Extending a lower bound as orbitals are added: 7 electrons in 6 orbitals of the aminoxyl radical with the three bonds at N each 24° out of plane

The aminoxyl radical (H₂NO, SMILES N[O]), with the three bonds at N each 24° out of plane. Bond lengths in Å: N–O 1.28; N–H3, N–H4 1.02. We keep 7 electrons in 6 localized ROHF/cc-pVDZ orbitals of the doublet, and freeze the other 10. Filled in the mean field: 1 = σ(N–H3), 2 = σ(N–H4), 3 = sp(N) − p(O). Half filled: 4 = π*(N–O). Empty: 5 = σ*(N–H3), 6 = σ*(N–H4).

Let a_p and b_p remove an up and a down electron from orbital p, and E_pq = a_p†a_q + b_p†b_q. Then H = Σ h_pq E_pq + ½ Σ (pq|rs) (E_pq E_rs − δ_qr E_ps) is defined by these rounded integrals, with h_pq = h_qp and (pq|rs) = (qp|rs) = (rs|pq). Any others are set to zero. That can drop small repulsion integrals. With that and the rounding, this H is only a model of the active space. Energies are in millihartree.
h11 = −3893, h22 = −3893, h33 = −3614, h44 = −2733, h55 = −2794, h66 = −2794, h12 = −194, h13 = −103, h14 = 69, h15 = −558, h16 = −28, h23 = −103, h24 = 69, h25 = −28, h26 = −558, h34 = −222, h35 = −31, h36 = −31, h45 = 35, h46 = 35, h56 = 34
(11|11) = 765, (11|22) = 490, (11|33) = 511, (11|44) = 364, (11|55) = 670, (11|66) = 460, (22|22) = 765, (22|33) = 511, (22|44) = 364, (22|55) = 460, (22|66) = 670, (33|33) = 638, (33|44) = 449, (33|55) = 481, (33|66) = 481, (44|44) = 691, (44|55) = 342, (44|66) = 342, (55|55) = 650, (55|66) = 434, (66|66) = 650
(12|12) = 23, (13|13) = 36, (14|14) = 16, (15|15) = 165, (16|16) = 20, (23|23) = 36, (24|24) = 16, (25|25) = 20, (26|26) = 165, (34|34) = 95, (35|35) = 25, (36|36) = 25, (56|56) = 19
(11|12) = 22, (11|13) = 36, (11|14) = −47, (11|15) = 52, (11|24) = −26, (11|25) = 27, (11|26) = 119, (11|34) = 62, (11|35) = 26, (11|46) = −20, (22|12) = 22, (22|14) = −26, (22|15) = 119, (22|16) = 27, (22|23) = 36, (22|24) = −47, (22|26) = 52, (22|34) = 62, (22|36) = 26, (22|45) = −20, (33|13) = 22, (33|15) = 128, (33|23) = 22, (33|26) = 128, (33|34) = 87, (33|56) = −26, (44|13) = −23, (44|14) = 41, (44|15) = 54, (44|23) = −23, (44|24) = 41, (44|26) = 54, (44|34) = −104, (44|45) = −24, (44|46) = −24, (55|13) = 27, (55|14) = −41, (55|15) = 18, (55|24) = −19, (55|25) = 20, (55|26) = 114, (55|34) = 61, (55|35) = 18, (55|45) = 16, (55|46) = −15, (66|14) = −19, (66|15) = 114, (66|16) = 20, (66|23) = 27, (66|24) = −41, (66|26) = 18, (66|34) = 61, (66|36) = 18, (66|45) = −15, (66|46) = 16
(12|16) = 18, (12|25) = 18, (12|56) = 16, (13|34) = 22, (13|35) = 24, (14|34) = −17, (15|26) = 59, (15|34) = 34, (15|45) = −23, (16|25) = 15, (16|56) = 17, (23|34) = 22, (23|36) = 24, (24|34) = −17, (25|56) = 17, (26|34) = 34, (26|46) = −23

We have numbered the empty orbitals roughly in order of falling occupation, from a preliminary diagonalization of the whole active space. We begin with orbitals 1 to 5, dropping every term of H that has another, and then bring back orbital 6. H, E₀, the operators and the sums over orbitals always refer to the orbitals kept so far.

E₀ is the lowest energy of this finite-basis H for 7 electrons with total spin 1/2. ⟨H⟩ is linear in the moments γ_pq = ⟨E_pq⟩ and Γ(pq|rs) = ⟨E_pq E_rs⟩ − δ_qr γ_ps, the spin-free one- and two-electron reduced density matrices (RDMs). As H is real, we can take the state to be real, with γ_pq = γ_qp and Γ(pq|rs) = Γ(rs|pq) = Γ(qp|sr). Minimizing ⟨H⟩ over all values of the moments that meet a chosen set of necessary conditions is a semidefinite program, and gives a lower bound (the variational 2-RDM method, or bootstrap).

Our operators are the excitations E_pq, the triplet excitations M_pq = √6 b_p†a_q, the singlet pairs S_pq = b_q a_p + b_p a_q, the triplet pairs T_pq = √6 a_q a_p, the hole pairs S† and T†, and c_p = √2 a_p and c†. The square roots only clear fractions. Averaging a state over all directions of its spin leaves γ and Γ unchanged, so we always do so, for trial states too. Then γ and Γ determine the averages of our operators' products. Normal ordering gives
⟨E_pq†E_rs⟩ = δ_pr γ_qs + Γ(qp|rs)
⟨M_pq†M_rs⟩ = 3δ_pr γ_qs − Γ(qp|rs) − 2Γ(qs|rp)
⟨S_pq†S_rs⟩ = Γ(pr|qs) + Γ(ps|qr)
For holes, add 2δ_pq w_rs + 2δ_rs w_pq − δ_ps w_rq − δ_rq w_ps to each Γ(pq|rs), where w = δ − γ.

The N-representability conditions that we impose are:
- Sum rules, two for the number of electrons and one for the total spin: Σ γ_pp = 7, Σ_r Γ(pq|rr) = 6γ_pq and Σ Γ(pq|qp) = −12.
- Box bounds: 0 ≤ γ_pp ≤ 2, 0 ≤ Γ(pp|qq) ≤ 4, and any other γ is within ±1 and Γ within ±2.
- ⟨A†A⟩ ≥ 0 for each single operator A above.
- The square O†O has ⟨O†O⟩ ≥ 0 for every real combination O of the operators in a chosen basis, so that their moment matrix ⟨A†B⟩ is positive semidefinite. It has a block for each type of operator, and the constant 1 counts as type E. Complete blocks give the P (S, T), Q (S†, T†) and G (E, M) conditions.

This H is small enough to diagonalize, so we do that first. To make a trial state, we take the main kets of the exact lowest state, and optimize and round their amplitudes. This trial state, which we don't normalize, gives an upper bound. In its kets, pq creates the singlet pair a_p†b_q† + a_q†b_p†, pp creates a_p†b_p†, and a lone p creates a_p†.
ψ = 200|11 22 33 4⟩ − 18|22 33 55 4⟩ + 7|11 22 44 3⟩ − 5|11 22 35 4⟩ − 5|11 25 33 4⟩ + 5|15 22 44 3⟩ − 3|11 33 44 2⟩ − 3|22 33 44 1⟩ − 3|22 33 55 1⟩ − 2|11 22 55 4⟩ − |11 33 55 4⟩ − |12 33 55 4⟩
Its energy is U ≈ −15300.031, and its correlation energy, counted from the determinant of its most occupied natural orbitals, is 17.0. The orbitals hold 1.98, 2.00, 2.00, 1.00 and 0.02 electrons. By the gap we mean U minus the lower bound, and by a gain or loss a rise or fall of the lower bound. We also solve with complete blocks beforehand, and use that bound and E₀ to judge our progress and decide when to stop.

We start with the operators that come nearest to annihilating ψ, those whose ⟨A†A⟩ in ψ is under 0.7 times its average over all states with this number and spin:
Block E: all but the constant, E11, E22, E33, E41, E42, E43, E51, E52, E53 and E54
Block M: all but M41, M42, M43, M44, M51, M52, M53 and M54
Block S: S15, S25, S35, S44, S45, S55
Block S†: all but S45† and S55†
Block T: T15, T25, T35, T45
Block T†: all but T45†
Block c: c5
Block c†: c1†, c2†, c3†
The bound is then −15931.

At each step we look for single operators or small groups that would rule out the current minimizer, and shortlist them, mainly by cheap estimates that use ψ. We try each candidate by solving again, and keep the one that raises the bound most per operator. Those that we show or work through are picked afterwards: the winner, and a sample that favours large gains and violations. Choices are made before rounding, and ties or very near ties are broken arbitrarily. Gains, losses and computed bounds follow from the rounded gaps, so a very small gain or loss shows as zero. Moments, matrix entries, weights and other diagnostics are each rounded from unrounded values, so they can disagree in the last digits, or show as zero when small. Numbers are computed in floating point unless they are called proved. Proved bounds are rounded outwards, and the windows between them come from the printed numbers, as do percentages. By the minimizer we mean the optimal moments, taken near their analytic centre if they aren't unique.

The dual solution is a certificate: it writes ⟨H⟩ as the bound plus nonnegative terms, such as weighted squares. A term's slack is its value in ψ, so the slacks add up to the gap and show where the bound, or ψ, falls short. In a tight certificate, an operator's square can therefore have a large weight only if the operator nearly annihilates ψ. A certificate's split into squares isn't unique, so squares that we quote in different places can come from different splits.

Step 1. The gap is 631. We try 36 candidates, and show 8.
Terms with most slack, taking at most one from each block: 165(2 + Γ(15|15)) has 301; 68(2 + Γ(15|34)) has 133; 46(2 − Γ(15|45)) has 91.
(a) The minimizer has Γ(15|45) = 2 (0.01 in ψ; coefficient −46 in ⟨H⟩, counting every term with this moment) and Γ(15|15) = −2 (−0.18 in ψ; coefficient 165 in ⟨H⟩). For A = S11†, B = S14† and C = S55†,
⟨A†A⟩ = 4 − 4γ11 + 2Γ(11|11) = 0
⟨A†B⟩ = −2γ14 + 2Γ(11|14) = 0.00, ⟨B†B⟩ = 2 − γ11 − γ44 + Γ(11|44) + Γ(14|41) = 0.00
⟨A†C⟩ = 2Γ(15|15) = −4, ⟨B†C⟩ = 2Γ(15|45) = 4, ⟨C†C⟩ = 4 − 4γ55 + 2Γ(55|55) = 3.99
So O = A − B + C has ⟨O†O⟩ = −12, against 3.2 in ψ.
Adding S55† would constrain Γ(15|15), Γ(15|45), Γ(35|35) and Γ(25|25), whose box-bound terms have slack 301 + 91 + 50 + 40 = 482. It gains 490.
(b) The minimizer has Γ(15|15) = −2 (−0.18 in ψ; coefficient 165 in ⟨H⟩). For A = M15 and B = M51,
⟨A†A⟩ = 3γ55 − 2Γ(11|55) − Γ(15|51) = 0.00
⟨A†B⟩ = −3Γ(15|15) = 6, ⟨B†B⟩ = 3γ11 − 2Γ(11|55) − Γ(15|51) = 5.99
So O = A − 0.6B has ⟨O†O⟩ = −5.0, against 1.5 in ψ.
Adding M51 would constrain Γ(15|15), Γ(15|34) and Γ(15|45), whose box-bound terms have slack 301 + 133 + 91 = 525. It gains 401.
(c) The minimizer has Γ(15|34) = −2 (−0.05 in ψ; coefficient 68 in ⟨H⟩), Γ(15|15) = −2 (−0.18 in ψ; coefficient 165 in ⟨H⟩), γ11 = 2.00, γ44 = 1.00, γ55 = 0.00, Γ(15|43) = 0.00, Γ(15|51) = 0.00 and Γ(34|43) = −1.00. For O = E15 + E34 + E51,
⟨O†O⟩ = [γ55 + Γ(15|51)] + [γ44 + Γ(34|43)] + [γ11 + Γ(15|51)] + 2Γ(15|43) + 2Γ(15|15) + 2Γ(15|34) = 0.00 + 0.00 + 2.00 + 0.00 − 4.00 − 4.00 = −6.00, against 1.6 in ψ.
Adding E51 would constrain Γ(15|15), Γ(15|34) and Γ(15|45), whose box-bound terms have slack 301 + 133 + 91 = 525. It gains 523.
Gains from other candidates: M41 → 63; S11 → 302; S13 → 0; S14 → 91; T45† → 0.
We keep E51, which moves an electron from σ(N–H3) to σ*(N–H3). To see why E15 and E51 go together, note that E15|22 33 55 4⟩ = E51|11 22 33 4⟩. These kets have amplitudes −18 and 200 in ψ, so they cancel in E15 + 0.09 E51. Its square averages to 0.0028 in ψ, against 0.019 for E15 alone. The new certificate has E51 in the square of E15 + 0.41 E34 − 0.32 E21 + 0.21 E51 + …, with weight 386, and its cross terms with E51 supply all of the coefficient 165 of Γ(15|15) in ⟨H⟩.

In tables, O combines the new operators, and perhaps some already in the basis, so that its square has a negative average at the minimizer.

Steps 2 to 7, showing only what we keep:
step | gap | add | O | ⟨O†O⟩ | in ψ | gain
2 | 107.7 | S55† | S22† + 0.6 S55† | −3.4 | 1.4 | 99.6
3 | 8.05 | E43 | E15 + 0.8 E13 + 0.3 E43 | −0.065 | 0.083 | 4.35
4 | 3.70 | E11 | E35 − 0.8 E44 + 0.6 E55 + 0.42 E11 | −0.013 | 0.0053 | 0.70
5 | 3.00 | E54 | E15 + 0.1 E51 + 0.06 E43 − 0.06 E54 | −0.0032 | 0.0025 | 0.85
6 | 2.151 | T45† | T15† + T34† + 0.1 T45† | −0.020 | 0.011 | 0.556
7 | 1.595 | M51 | M15 − 0.1 M51 | −0.0033 | 0.0016 | 0.480

With 7 operators added, the gap is 1.115. We stop here, and accept this gap against the 0.479 that complete blocks would leave. We try removing each operator in turn, and drop 15 that add little. We keep these, with a gap of 1.130:
Complete blocks: T†
Block E: all but the constant, E22, E33, E41, E42, E52 and E53
Block M: all but M12, M41, M42, M43, M44, M52, M53 and M54
Block S†: all but S45†

The sum-of-squares certificate for the conditions that we chose, rounded to rational numbers and verified in exact arithmetic, proves E₀ ≥ −15301.162.

With the trial state, we have proved −15301.162 ≤ E₀ ≤ −15300.031, a window of 1.131, or 6.7% of ψ's correlation energy. Our earlier diagonalization gave E₀ ≈ −15300.246, so the lower bound is off by 0.916 and the upper by 0.215.

Now bring back orbital 6, σ*(N–H4). That can lower E₀, so the last lower bound need not hold.

As before, we first diagonalize H, solve with complete blocks, and make a trial state:
ψ = 500|11 22 33 4⟩ − 44|11 33 66 4⟩ − 44|22 33 55 4⟩ + 21|11 22 44 3⟩ − 14|11 22 35 4⟩ − 14|11 22 36 4⟩ − 11|11 25 33 4⟩ + 11|11 26 44 3⟩ + 11|15 22 44 3⟩ − 11|16 22 33 4⟩ − 8|11 33 66 2⟩ − 8|22 33 55 1⟩ − 7|11 33 44 2⟩ − 7|15 26 33 4⟩ − 7|22 33 44 1⟩ − 6|11 22 55 4⟩ − 6|11 22 66 4⟩ + 6|12 33 56 4⟩ − 4|11 33 55 4⟩ − 4|22 33 66 4⟩ + 4|33 55 66 4⟩ − 3|12 33 55 4⟩ − 3|12 33 66 4⟩ − 2|11 22 34 5⟩ − 2|11 22 34 6⟩ − |15 44 66 3⟩ − |26 44 55 3⟩
Its energy is U ≈ −15322.937, and its correlation energy, counted from its first ket, is 43. The orbitals hold 1.98, 1.98, 1.99, 1.00, 0.02 and 0.02 electrons, each rounded separately.

With the basis that we have, the bound is −19409.

No operator in the basis acts on the new orbital yet. So for as long as box bounds account for over 30% of the gap, we try whole classes of operators that do, and keep the class that gains most per operator if it closes at least a fifth of the gap. The gap is 4086.
The off-diagonal moments that lower the minimizer's energy most, relative to ψ, are Γ(26|33) = −2 (0.00 in ψ; coefficient 256 in ⟨H⟩), Γ(11|26) = −2 (0.00 in ψ; coefficient 238 in ⟨H⟩), Γ(26|55) = −2 (0.00 in ψ; coefficient 228 in ⟨H⟩) and Γ(26|26) = −2 (−0.17 in ψ; coefficient 165 in ⟨H⟩).
add | gain
E16, E26, E36, E46, E56 | 2055
E16, E26, E36, E46, E56, E61, E62, E63, E64, E65, E66 | 3370
E61, E62, E63, E64, E65 | 1718
M16, M26, M36, M46, M56 | 1927
M16, M26, M36, M46, M56, M61, M62, M63, M64, M65, M66 | 3792
M61, M62, M63, M64, M65 | 1632
S16, S26, S36, S46, S56, S66 | 660
S16†, S26†, S36†, S46†, S56†, S66† | 2605
T16, T26, T36, T46, T56 | 157
T16†, T26†, T36†, T46†, T56† | 239
We keep S16†, S26†, S36†, S46†, S56† and S66†.

The gap is 1481.
Slack in each block or other part of the certificate, leaving out any that rounds to zero: box bounds 1343, single operators 5, E 13, M 1, S† 112, T† 7.
Terms with most slack: 94(2 − Γ(26|44)) has 188; 86(2 − Γ(12|65)) has 173.
Off the diagonal, the energy is lowered most by γ26 = 1 (0.00 in ψ; coefficient −1116 in ⟨H⟩), Γ(26|33) = −1.01 (0.00 in ψ; coefficient 256 in ⟨H⟩) and Γ(15|62) = −1.99 (0.02 in ψ; coefficient 118 in ⟨H⟩).
add | gain
E16, E26, E36, E46, E56 | 1362
E16, E26, E36, E46, E56, E61, E62, E63, E64, E65, E66 | 1457
E61, E62, E63, E64, E65 | 1044
M16, M26, M36, M46, M56 | 759
M16, M26, M36, M46, M56, M61, M62, M63, M64, M65, M66 | 1314
M61, M62, M63, M64, M65 | 888
S16, S26, S36, S46, S56, S66 | 115
T16, T26, T36, T46, T56 | 6
T16†, T26†, T36†, T46†, T56† | 1220
We keep E16, E26, E36, E46 and E56.

If a square averages to −v at the minimizer, forcing it up to zero should raise the bound by about kv²/2, where k is its stiffness. A new operator often gains more than that, since it allows other squares too. One extra solve gives the stiffness of every square: 1/k = gᵀ(∇²Φ)⁻¹g, where g is the gradient of that average with respect to the independent moments, and Φ = −μ Σ log det is the interior-point solver's barrier, summed over the blocks and scalar inequalities, at the central path's point with μ = gap/200. These estimates can be a poor guide, so we leave them out at steps where box bounds account for much of the gap, and out of a step's table, or its set of worked examples, if that has an estimate far above the gap.

Step 1. The gap is 119.1. We try 31 candidates, and show 11.
(a) The minimizer has γ22 = 1.87 (1.98 in ψ) and γ24 = 0.19 (0.01 in ψ; coefficient 138 in ⟨H⟩). For A = M25, B = M12, C = M22 and D = M14,
⟨A†A⟩ = 3γ55 − 2Γ(22|55) − Γ(25|52) = 0.049
⟨A†B⟩ = −3Γ(12|52) = −0.048, ⟨B†B⟩ = 3γ22 − 2Γ(11|22) − Γ(12|21) = 0.142
⟨A†C⟩ = 3γ25 − 3Γ(22|25) = −0.017, ⟨B†C⟩ = −3Γ(12|22) = −0.101, ⟨C†C⟩ = 3γ22 − 3Γ(22|22) = 0.121
⟨A†D⟩ = −2Γ(12|54) − Γ(14|52) = 0.018, ⟨B†D⟩ = 3γ24 − 2Γ(11|24) − Γ(12|41) = 0.055, ⟨C†D⟩ = −2Γ(12|24) − Γ(14|22) = 0.000, ⟨D†D⟩ = 3γ44 − 2Γ(11|44) − Γ(14|41) = 0.19
So O = A + 0.9B + 0.8C − 0.3D has ⟨O†O⟩ = −0.041, against 0.058 in ψ.
Adding M12 would give the enlarged matrix the lowest eigenvalue −0.058, whose eigenvector's square has stiffness 380, which suggests a gain of 0.6. It gains 1.2.
(b) The minimizer has Γ(26|66) = 0.38 (0.00 in ψ; coefficient 36 in ⟨H⟩), Γ(46|66) = −0.29 (0.00 in ψ; coefficient 32 in ⟨H⟩), γ66 = 0.13, Γ(26|62) = 0.02, Γ(26|64) = 0.06, Γ(46|64) = −0.06 and Γ(66|66) = 0. For O = E66 − 0.8 E26 + 0.7 E46,
⟨O†O⟩ = [γ66 + Γ(66|66)] + 0.64[γ66 + Γ(26|62)] + 0.49[γ66 + Γ(46|64)] − 1.6Γ(26|66) + 1.4Γ(46|66) − 1.12Γ(26|64) = 0.13 + 0.10 + 0.03 − 0.61 − 0.41 − 0.07 = −0.83, against 0.057 in ψ.
Adding E66 would give eigenvalue −0.51 and stiffness 250, so we expect 33. It gains 38.2.
Gains from other candidates: the constant → 33.3; E61 → 3.8; E65 → 16.3; M56 and M65 → 16.6; S55 and S66 → 7.9; T16† → 7.3; T26† → 4.4; T36† → 1.8; T46† → 2.3.
We keep E66, which counts the electrons in σ*(N–H4).

Step 2. The gap is 80.9. We try 30 candidates, and show 8.
Slack by part: single operators 1, E 31, M 1, S† 46, T† 2.
Terms with most slack: the square of S22† − 0.41 S16† + 0.4 S66† + 0.39 S11† + … with weight 67 has 32; the square of E26 + 0.57 E15 + 0.24 E34 + 0.23 E51 + … with weight 201 has 15.
Off the diagonal, the energy is lowered most by Γ(56|56) = −1.59 (0.00 in ψ; coefficient 19 in ⟨H⟩), Γ(26|26) = −0.35 (−0.17 in ψ; coefficient 165 in ⟨H⟩) and Γ(15|26) = −0.32 (−0.08 in ψ; coefficient 118 in ⟨H⟩).
add | lowest eigenvector of the enlarged matrix | eigenvalue −v | eigenvector's square in ψ | k | kv²/2 | gain
E62 | 0.6 E26 + 0.6 E15 + 0.3 E34 + 0.2 E62 + … | −0.12 | 0.060 | 1400 | 10 | 22.5
E65 | 0.7 E65 + 0.7 E56 + 0.1 E25 + 0.09 E55 + … | −1.7 | 0.06 | 34 | 49 | 32.9
M46 | 0.7 M45 − 0.7 M46 + 0.1 M55 + 0.07 M35 + … | −0.40 | 0.032 | 61 | 4.9 | 5.8
M52 | 0.9 M25 − 0.2 M22 + 0.2 M55 + 0.2 M52 + … | −0.16 | 0.16 | 19 | 0.2 | 5.8
M56 | 0.7 M55 − 0.7 M56 + 0.05 M25 + 0.03 M22 + … | −1.1 | 0.03 | 10 | 6.1 | 7.1
M56, M65 | 0.7 M56 − 0.7 M65 − 0.09 M55 + 0.03 M25 + … | −4.7 | 0.07 | 3.2 | 35 | 31.7
S25, S55, S56 | 0.7 S56 + 0.6 S55 + 0.4 S25 | −0.51 | 0.015 | 140 | 18 | 13.0
S55, S66 | 0.7 S55 + 0.7 S66 | −3.1 | 0.04 | 6.9 | 33 | 14.6
We keep E65, which moves an electron from σ*(N–H3) to σ*(N–H4). Since E65 takes an electron from the nearly empty σ*(N–H3), it nearly annihilates ψ, and its square averages to only 0.022 there. The new certificate has E65 in the square of E65 + 0.32 E25 + 0.29 E16 + 0.13 E56 + …, with weight 51, and its cross terms with E65 supply 13 of the coefficient 19 of Γ(56|56) in ⟨H⟩.

Step 3. The gap is 48.0. We try 30 candidates, and show 11.
Slack by part: single operators 0.8, E 26.1, M 1.8, S† 16.5, T† 2.8.
(a) The minimizer has Γ(44|66) = 0.108 (0.02 in ψ), γ22 = 1.93, γ44 = 1.021, γ66 = 0.073, Γ(22|22) = 1.92, Γ(22|44) = 1.950, Γ(22|66) = 0.007, Γ(44|44) = 0.046 and Γ(66|66) = 0.006. For O = E44 − E66 − 0.5 E22,
⟨O†O⟩ = [γ44 + Γ(44|44)] + [γ66 + Γ(66|66)] + 0.25[γ22 + Γ(22|22)] − 2Γ(44|66) − Γ(22|44) + Γ(22|66) = 1.067 + 0.079 + 0.963 − 0.216 − 1.950 + 0.007 = −0.050, against 0.017 in ψ.
Adding E22 would give eigenvalue −0.089 and stiffness 1300, so we expect 5.1. It gains 12.5.
(b) The minimizer has Γ(15|26) = −0.30 (−0.08 in ψ; coefficient 118 in ⟨H⟩) and Γ(26|26) = −0.34 (−0.17 in ψ; coefficient 165 in ⟨H⟩). For A = E15, B = E26, C = E62 and D = E51,
⟨A†A⟩ = γ55 + Γ(15|51) = 0.038
⟨A†B⟩ = Γ(15|62) = 0.046, ⟨B†B⟩ = γ66 + Γ(26|62) = 0.08
⟨A†C⟩ = Γ(15|26) = −0.30, ⟨B†C⟩ = Γ(26|26) = −0.34, ⟨C†C⟩ = γ22 + Γ(26|62) = 1.93
⟨A†D⟩ = Γ(15|15) = −0.25, ⟨B†D⟩ = Γ(15|26) = −0.30, ⟨C†D⟩ = Γ(15|62) = 0.05, ⟨D†D⟩ = γ11 + Γ(15|51) = 1.96
So O = A + 0.8B + 0.3C + 0.2D has ⟨O†O⟩ = −0.12, against 0.093 in ψ.
Adding E62 would give eigenvalue −0.12 and stiffness 2100, so we expect 15. It gains 21.2.
Gains from other candidates: E61 → 1.0; E64 → 1.5; M26, M62 and M65 → 3.1; M41 → 0.1; M53 → 0.2; M61 → 1.9; S22, S24 and S66 → 5.2; S45† → 0.8; T26† → 2.4.
We keep E62, which moves an electron from σ(N–H4) to σ*(N–H4). The new certificate has E62 in the square of E26 + 0.7 E15 + 0.51 E34 + 0.22 E62 + …, with weight 167, and its cross terms with E62 supply 51 of the coefficient 118 of Γ(15|26) in ⟨H⟩.

Step 4. The gap is 26.80. We try 29 candidates, and show 10.
Terms with most slack: the square of E66 − 0.92 E26 − 0.84 E55 + 0.49 E15 + … with weight 64 has 5; the square of S22† + 0.58 S11† + 0.5 S33† − 0.38 S12† + … with weight 72 has 3.7; the square of M25 − M11 − 0.56 M21 − 0.54 M31 + … with weight 30 has 1.0.
Off the diagonal, the energy is lowered most by γ26 = 0.020 (0.002 in ψ; coefficient −1116 in ⟨H⟩), γ15 = 0.017 (0.002 in ψ; coefficient −1116 in ⟨H⟩) and Γ(26|26) = −0.25 (−0.17 in ψ; coefficient 165 in ⟨H⟩).
add | eigenvector | −v | in ψ | k | kv²/2 | gain
E22 | 0.6 E66 + 0.5 E22 − 0.3 E55 − 0.3 E11 + … | −0.050 | 0.0055 | 2400 | 3.0 | 8.07
E42 | 0.8 E45 − 0.3 E32 − 0.2 E46 + 0.2 E42 + … | −0.024 | 0.031 | 250 | 0.07 | 0.92
M12 | 0.5 M15 − 0.5 M12 + 0.4 M11 − 0.4 M22 + … | −0.014 | 0.018 | 1400 | 0.14 | 0.34
M26, M62 | 0.7 M15 + 0.7 M26 − 0.1 M62 − 0.1 M51 + … | −0.089 | 0.031 | 450 | 1.8 | 2.50
M36 | 0.7 M36 + 0.5 M35 − 0.3 M32 − 0.2 M34 + … | −0.045 | 0.0033 | 330 | 0.33 | 1.22
M46 | 0.7 M46 + 0.4 M22 + 0.3 M32 − 0.3 M34 + … | −0.017 | 0.018 | 1100 | 0.16 | 0.44
S22, S66 | S66 + 0.1 S22 | −0.062 | 0.0076 | 1100 | 2.1 | 2.05
S45† | 0.6 S44† − 0.5 S35† + 0.3 S25† + 0.1 S45† + … | −0.019 | 0.019 | 87 | 0.02 | 0.60
T26† | 0.7 T26† + 0.4 T23† + 0.3 T15† − 0.3 T12† + … | −0.039 | 0.0049 | 810 | 0.62 | 1.93
T56† | 0.8 T15† + 0.5 T35† − 0.3 T24† + 0.07 T56† + … | −0.029 | 0.023 | 1700 | 0.71 | 1.80
We keep E22, which counts the electrons in σ(N–H4). The sum E22 + E66 counts the electrons in σ(N–H4) and σ*(N–H4) together, and that number fluctuates much less than its parts: its variance is 0.0049 in ψ, against 0.035 for E22 alone. The new certificate has E22 in the square of E66 − 0.94 E55 + 0.91 E22 − 0.84 E11 + …, with weight 69.

Step 5. The gap is 18.73. We try 30 candidates, and show 12.
(a) The minimizer has Γ(16|25) = −0.07 (0.00 in ψ; coefficient 30 in ⟨H⟩) and Γ(22|25) = −0.10 (−0.04 in ψ; coefficient 0 in ⟨H⟩). For A = E25, B = E31, C = E22 and D = E61,
⟨A†A⟩ = γ55 + Γ(25|52) = 0.0113
⟨A†B⟩ = Γ(13|25) = 0.0018, ⟨B†B⟩ = γ11 + Γ(13|31) = 0.014
⟨A†C⟩ = γ25 + Γ(22|25) = −0.194, ⟨B†C⟩ = Γ(13|22) = 0.004, ⟨C†C⟩ = γ22 + Γ(22|22) = 3.94
⟨A†D⟩ = Γ(16|25) = −0.066, ⟨B†D⟩ = Γ(13|61) = 0.080, ⟨C†D⟩ = Γ(16|22) = −0.21, ⟨D†D⟩ = γ11 + Γ(16|61) = 1.96
So O = A − 0.4B + 0.05C + 0.05D has ⟨O†O⟩ = −0.0036, against 0.0072 in ψ.
Adding E61 would give eigenvalue −0.013 and stiffness 9800, so we expect 0.83. It gains 1.64.
(b) The minimizer has Γ(15|15) = −0.207 (−0.173 in ψ; coefficient 165 in ⟨H⟩) and Γ(11|55) = 0.018 (0.009 in ψ). For A = M15, B = M51 and C = M62,
⟨A†A⟩ = 3γ55 − 2Γ(11|55) − Γ(15|51) = 0.0681
⟨A†B⟩ = −3Γ(15|15) = 0.620, ⟨B†B⟩ = 3γ11 − 2Γ(11|55) − Γ(15|51) = 5.88
⟨A†C⟩ = −Γ(15|26) − 2Γ(16|25) = 0.209, ⟨B†C⟩ = −2Γ(12|65) − Γ(15|62) = 0.00, ⟨C†C⟩ = 3γ22 − 2Γ(22|66) − Γ(26|62) = 5.89
So O = A − 0.1B − 0.04C has ⟨O†O⟩ = −0.0044, against 0.0069 in ψ.
Adding M62 would give eigenvalue −0.010 and stiffness 7300, so we expect 0.37. It gains 0.67.
Gains from other candidates: E33 → 0.83; E52 → 1.54; M26, M54 and M62 → 3.05; M26 and M62 → 2.50; M36 → 1.25; S45† → 0.50; T12, T23 and T26 → 0.26; T26† → 1.27; T36† → 0.95; T56† → 1.00.
We keep E61, which moves an electron from σ(N–H3) to σ*(N–H4).

Step 6. The gap is 17.09. We try 32 candidates, and show 6.
Terms with most slack: the square of S25† − 0.84 S22† − 0.65 S16† − 0.59 S33† + … with weight 49 has 2.1; the square of E26 − 0.6 E66 − 0.53 E32 + 0.52 E34 + … with weight 104 has 1.9.
Off the diagonal, the energy is lowered most by γ15 = 0.015 (0.002 in ψ; coefficient −1116 in ⟨H⟩), Γ(22|34) = −0.17 (−0.08 in ψ; coefficient 124 in ⟨H⟩), Γ(11|34) = −0.17 (−0.08 in ψ; coefficient 124 in ⟨H⟩) and Γ(33|34) = −0.09 (−0.04 in ψ; coefficient 174 in ⟨H⟩).
add | eigenvector | −v | in ψ | k | kv²/2 | gain
E41 | 0.5 E31 − 0.5 E46 − 0.3 E21 − 0.1 E41 + … | −0.014 | 0.013 | 2700 | 0.26 | 0.63
E52 | 0.4 E16 − 0.4 E46 + 0.4 E55 + 0.08 E52 + … | −0.011 | 0.012 | 2600 | 0.16 | 1.45
M36 | 0.7 M36 + 0.5 M35 − 0.3 M32 − 0.2 M34 + … | −0.039 | 0.0035 | 520 | 0.40 | 1.07
T15, T23, T26 | 0.9 T26 + 0.4 T15 + 0.04 T23 | −0.019 | 0.0050 | 1400 | 0.25 | 0.38
T26† | 0.7 T26† + 0.5 T15† + 0.4 T23† − 0.3 T34† + … | −0.030 | 0.0015 | 1800 | 0.81 | 1.27
T36† | 0.6 T36† − 0.5 T23† + 0.5 T34† − 0.2 T35† + … | −0.035 | 0.0046 | 540 | 0.33 | 0.76
We keep E52, which moves an electron from σ(N–H4) to σ*(N–H3).

Step 7. The gap is 15.64. We try 31 candidates, and show 7.
Slack by part: E 7.5, M 2.1, S† 5.2, T† 0.8.
add | eigenvector | −v | in ψ | k | kv²/2 | gain
E64 | 0.8 E26 − 0.3 E35 + 0.3 E65 − 0.09 E64 + … | −0.0072 | 0.0095 | 7100 | 0.18 | 0.67
M26, M62 | 0.8 M26 + 0.6 M15 + 0.1 M14 − 0.1 M62 + … | −0.058 | 0.010 | 1000 | 1.7 | 2.62
M36 | 0.7 M36 + 0.5 M35 − 0.3 M32 − 0.2 M34 + … | −0.040 | 0.0034 | 530 | 0.42 | 1.14
M43 | 0.6 M33 − 0.5 M15 − 0.4 M23 − 0.09 M43 + … | −0.010 | 0.024 | 920 | 0.05 | 0.18
M66 | 0.7 M66 + 0.5 M22 + 0.4 M33 + 0.2 M31 + … | −0.030 | 0.0087 | 710 | 0.32 | 1.19
T15, T23, T26 | 0.9 T26 + 0.5 T15 + 0.04 T23 | −0.015 | 0.0046 | 1400 | 0.16 | 0.20
T26† | 0.7 T26† + 0.4 T23† + 0.4 T15† − 0.3 T34† + … | −0.030 | 0.0014 | 1700 | 0.77 | 1.19
We keep M26 and M62. Note that M26|11 33 66 4⟩ = −M62|11 22 33 4⟩. These kets have amplitudes −44 and 500 in ψ, so they cancel in M26 − 0.088 M62. Its square averages to 0.0021 in ψ, against 0.047 for M26 alone. The new certificate has M62 in the square of M26 + 0.69 M15 + 0.18 M55 − 0.11 M62 + …, with weight 58, and its cross terms with M62 supply 38 of the coefficient 165 of Γ(26|26) in ⟨H⟩.

Step 8. The gap is 13.02. We try 31 candidates, and show 10.
add | eigenvector | −v | in ψ | k | kv²/2 | gain
E63 | 0.5 E24 − 0.4 E36 − 0.3 E66 − 0.07 E63 + … | −0.0078 | 0.0080 | 7900 | 0.24 | 0.50
E64 | 0.9 E26 − 0.2 E35 − 0.2 E44 − 0.1 E64 + … | −0.0088 | 0.0088 | 8800 | 0.34 | 1.46
M12 | 0.7 M22 − 0.5 M24 + 0.3 M12 − 0.2 M26 + … | −0.0062 | 0.017 | 3600 | 0.07 | 0.20
M36 | 0.7 M36 + 0.5 M35 − 0.3 M32 − 0.2 M34 + … | −0.039 | 0.0035 | 520 | 0.40 | 0.97
M43 | 0.6 M33 − 0.5 M15 − 0.4 M23 − 0.09 M43 + … | −0.012 | 0.021 | 950 | 0.07 | 0.16
M64 | 0.9 M26 − 0.2 M14 − 0.2 M15 + 0.1 M64 + … | −0.024 | 0.020 | 2000 | 0.58 | 1.16
M66 | 0.8 M66 + 0.4 M33 + 0.3 M26 + 0.3 M22 + … | −0.035 | 0.0075 | 540 | 0.33 | 1.11
S24, S34, S45 | S45 + 0.06 S24 + 0.05 S34 | −0.0057 | 0.011 | 2700 | 0.04 | 0.08
S24, S44, S45 | 0.9 S45 − 0.4 S44 + 0.1 S24 | −0.0094 | 0.014 | 1500 | 0.07 | 0.12
T26† | 0.7 T26† + 0.4 T23† + 0.4 T15† − 0.3 T34† + … | −0.022 | 0.0018 | 2400 | 0.58 | 1.14
We keep E64, which moves an electron from π*(N–O) to σ*(N–H4). The new certificate has E64 in the square of E26 − 0.18 E44 + 0.1 E62 − 0.05 E64 + …, with weight 320, and its cross terms with E64 supply −32 of the coefficient −46 of Γ(26|46) in ⟨H⟩.

Step 9. The gap is 11.56. We try 31 candidates.
Terms with most slack: the square of E26 + 0.38 E15 + 0.29 E24 − 0.29 E25 + … with weight 144 has 1.3; the square of S33† + 0.63 S11† + 0.52 S22† + 0.26 S12† + … with weight 53 has 1.1.
As a check, we then solve for each operator not yet in block E, with these gains: the constant → 0.78; E33 → 0.78; E41 → 0.68; E42 → 0.44; E53 → 0.57; E63 → 0.47.
And for each not yet in block M: M12 → 0.06; M16 → 0.21; M36 → 0.94; M41 → 0.10; M42 → 0.22; M43 → 0.18; M44 → 0.01; M46 → 0.04; M52 → 0.31; M53 → 0.20; M54 → 0.31; M56 → 0.02; M61 → 0.38; M63 → 0.05; M64 → 0.36; M65 → 0.17; M66 → 1.71.
And for each not yet in block S†: S45† → 0.24.
And for each not yet in block T†: T16† → 0.09; T26† → 1.23; T36† → 0.86; T46† → 0.58; T56† → 0.42.
The best of these is also the best of our candidates. We keep M66, which flips the spin in σ*(N–H4).

Steps 10 to 13, showing only what we keep:
step | gap | add | O | ⟨O†O⟩ | in ψ | gain
10 | 9.85 | T26† | T26† + 0.9 T15† | −0.019 | 0.0016 | 1.01
11 | 8.84 | T46† | T34† + 0.06 T46† + 0.04 T45† | −0.011 | 0.0046 | 0.74
12 | 8.10 | E53 | E35 + 0.5 E36 − 0.3 E14 + 0.05 E11 + 0.05 E53 | −0.0030 | 0.0042 | 0.44
13 | 7.66 | M52 | M22 − 0.8 M24 − 0.7 M55 − 0.5 M14 − 0.1 M52 | −0.022 | 0.055 | 0.41

With 25 operators added, the gap is 7.25. We stop here to keep the program small. We try removing each operator in turn, and drop M13, M23, M25, M45, T12†, T13†, T23† and T24†, which add little. The gap is then 7.64.

The sum-of-squares certificate for the conditions that we chose, rounded to rational numbers and verified in exact arithmetic, proves E₀ ≥ −15330.58. These are some of its main squares:
weight | operator | slack
452 | E15 + 0.17 E26 + 0.11 E34 + 0.1 E51 + … | 0.5
429 | E26 + 0.1 E62 + 0.08 E34 − 0.06 E44 + … | 0.6
98 | E55 + 0.92 E11 − 0.87 E66 − 0.83 E22 + … | 0.7
83 | M15 + 0.38 M11 + 0.38 M55 + 0.26 M26 + … | 0.2
66 | M26 + 0.31 M66 + 0.29 M22 − 0.19 M11 + … | 0.3
Note that E15|22 33 55 4⟩ = E51|11 22 33 4⟩. These kets have amplitudes −44 and 500 in ψ, so they cancel in E15 + 0.088 E51. Its square averages to 0.0055 in ψ, against 0.021 for E15 alone.

With the trial state, we have proved −15330.58 ≤ E₀ ≤ −15322.93, a window of 7.65, or 18% of ψ's correlation energy. Our earlier diagonalization gave E₀ ≈ −15323.43, so the lower bound is off by 7.15 and the upper by 0.50.

Here is a summary, with the gaps that complete blocks would leave, alone and with the T1 and T2 conditions (⟨O†O + OO†⟩ ≥ 0 for every cubic O):
orbitals | operators kept | gap | with P, Q and G | with T1 and T2 too
5 | 60 | 1.130 | 0.479 | 0.217
6 | 77 | 7.64 | 3.52 | 0.776